Bounds on the spin states of two spin-1/2 ions joined by two ligands at 100°

The cluster has six orbitals and 10 electrons, with model parameters in eV:
- ions A and B: orbital d₁ at ε = 1; U = 3
- ligands L and M: orbitals x and y at ε = −6; U = 3, J = 0.6
Each atom has Σ εᵢnᵢ + U Σ nᵢ↑nᵢ↓, plus Kanamori's (U − 5J/2)nᵢnⱼ − 2J Sᵢ·Sⱼ + J(c†ᵢ↑c†ᵢ↓cⱼ↓cⱼ↑ + h.c.) for each pair of its orbitals. The hopping −t Σσ (c†ᵢσ cⱼσ + h.c.) has t = 0.92 for A(d₁)–L(x) and A(d₁)–M(x); t = −0.92 for B(d₁)–L(x) and B(d₁)–M(x); t = 0.77 for A(d₁)–L(y), B(d₁)–L(y), A(d₁)–M(y) and B(d₁)–M(y).

E(S) is this finite model's lowest energy with total spin S, measured from −22 eV, the rounded minimum without hopping. Which spin is lowest, and how much of the Hilbert space does a proof need?

Bounds are rounded outwards (lower ones down, upper ones up, after a tiny safety margin that can shift even round values). Differences and percentages come from the printed numbers.

Write n(s) for an atom with n electrons and spin s. The atomic multiplets used below are
- A and B: 0(0) at 0; 1(1/2) at 1; 2(0) at 5
- L and M: 2(1) at −10.8; 2(0) at −9.6 and −8.4; 3(1/2) at −12; 4(0) at −12

Sort the states of spin S into classes by the multiplet on each atom, merging classes that differ by a symmetry of the bond pattern. If a state's parts have lengths xₖ, then ⟨H⟩ ≥ Σ fₖxₖ² − 2Σ τₖₗxₖxₗ, where fₖ is class k's atomic energy and τₖₗ, for l < k, is the norm of the hopping between two classes. So this comparison matrix's lowest eigenvalue bounds E(S) from below. The matrix has six classes for S = 0 and four classes for S = 1.

class | A L M B | f | τ to earlier rows, S = 0 | τ to earlier rows, S = 1 | x² at the bound, S = 0 | true weight
1 | 1(1/2) 4(0) 4(0) 1(1/2) | 0 | – | – | 0.621 | 0.771
2 | 2(0) 4(0) 4(0) 0(0) | 3 | – | no such state | 0.076 | 0.005
3 | 2(0) 4(0) 3(1/2) 1(1/2) | 4 | 2.40 to 1, 2.40 to 2 | 2.40 to 1 | 0.282 | 0.212
4 | 2(0) 3(1/2) 3(1/2) 2(0) | 8 | 1.84 to 3 | 1.84 to 3 | 0.010 | 0.008
5 | 2(0) 4(0) 2(1) 2(0) | 9.2 | no such state | 1.70 to 3 | – | –
6 | 2(0) 4(0) 2(0) 2(0) | 10.4 | 1.70 to 3 | no such state | 0.006 | 0.004
7 | 2(0) 4(0) 2(0) 2(0) | 11.6 | 1.70 to 3 | no such state | 0.005 | 0.0003

With their entries unrounded, the matrices' lowest eigenvalues are at least −1.617 and −1.250. Next, keep all states below a cut in f. Alone they give an upper bound. Keeping their coupling to the rest, whose own block is replaced by floors from its comparison matrix, gives a lower bound. For S = 0 the cuts keep 1, 11 and 15 of 21 states. The last row is a verified diagonalization, and the others took 0.07 s in all.

method | E(0) | E(1)
classes by charge alone | ≥ −1.569 | ≥ −1.250
classes by multiplet | ≥ −1.617 | ≥ −1.250
cut at 1 eV | [−1.617, 0.001] | [−1.250, 0.001]
cut at 6 eV | [−1.251, −1.134] | [−1.235, −1.123]
cut at 10 eV | [−1.251, −1.197] | [−1.235, −1.234]
all states | [−1.2509, −1.2508] | [−1.2346, −1.2345]

For S = 0 the multiplet bound misses the last row's upper end by 0.3662 eV, or 29% of |E(0)|, which measures the gain from hopping. Making the true state's couplings between classes all negative changes nothing, so the slack comes from its parts not attaining the norms and floors. Finer classes needn't help: for S = 0, splitting the charge classes by multiplet lowers the bound. The ground state is a singlet, and the triplet is 16.2 to 16.4 meV higher. Given its upper bound, the rows down to classes by charge alone already exclude the other spin shown.

With every hopping scaled, the bound by multiplet and a numerical eigenvector give these brackets.

factor | E(0) | E(1) | width/|E(0)|
0.25 | [−0.0919, −0.0889] | [−0.08899, −0.08887] | 3.4%
0.5 | [−0.386, −0.345] | [−0.3453, −0.3437] | 12%
1.5 | [−3.402, −2.505] | [−2.488, −2.444] | 36%
2 | [−5.411, −3.966] | [−3.909, −3.828] | 36%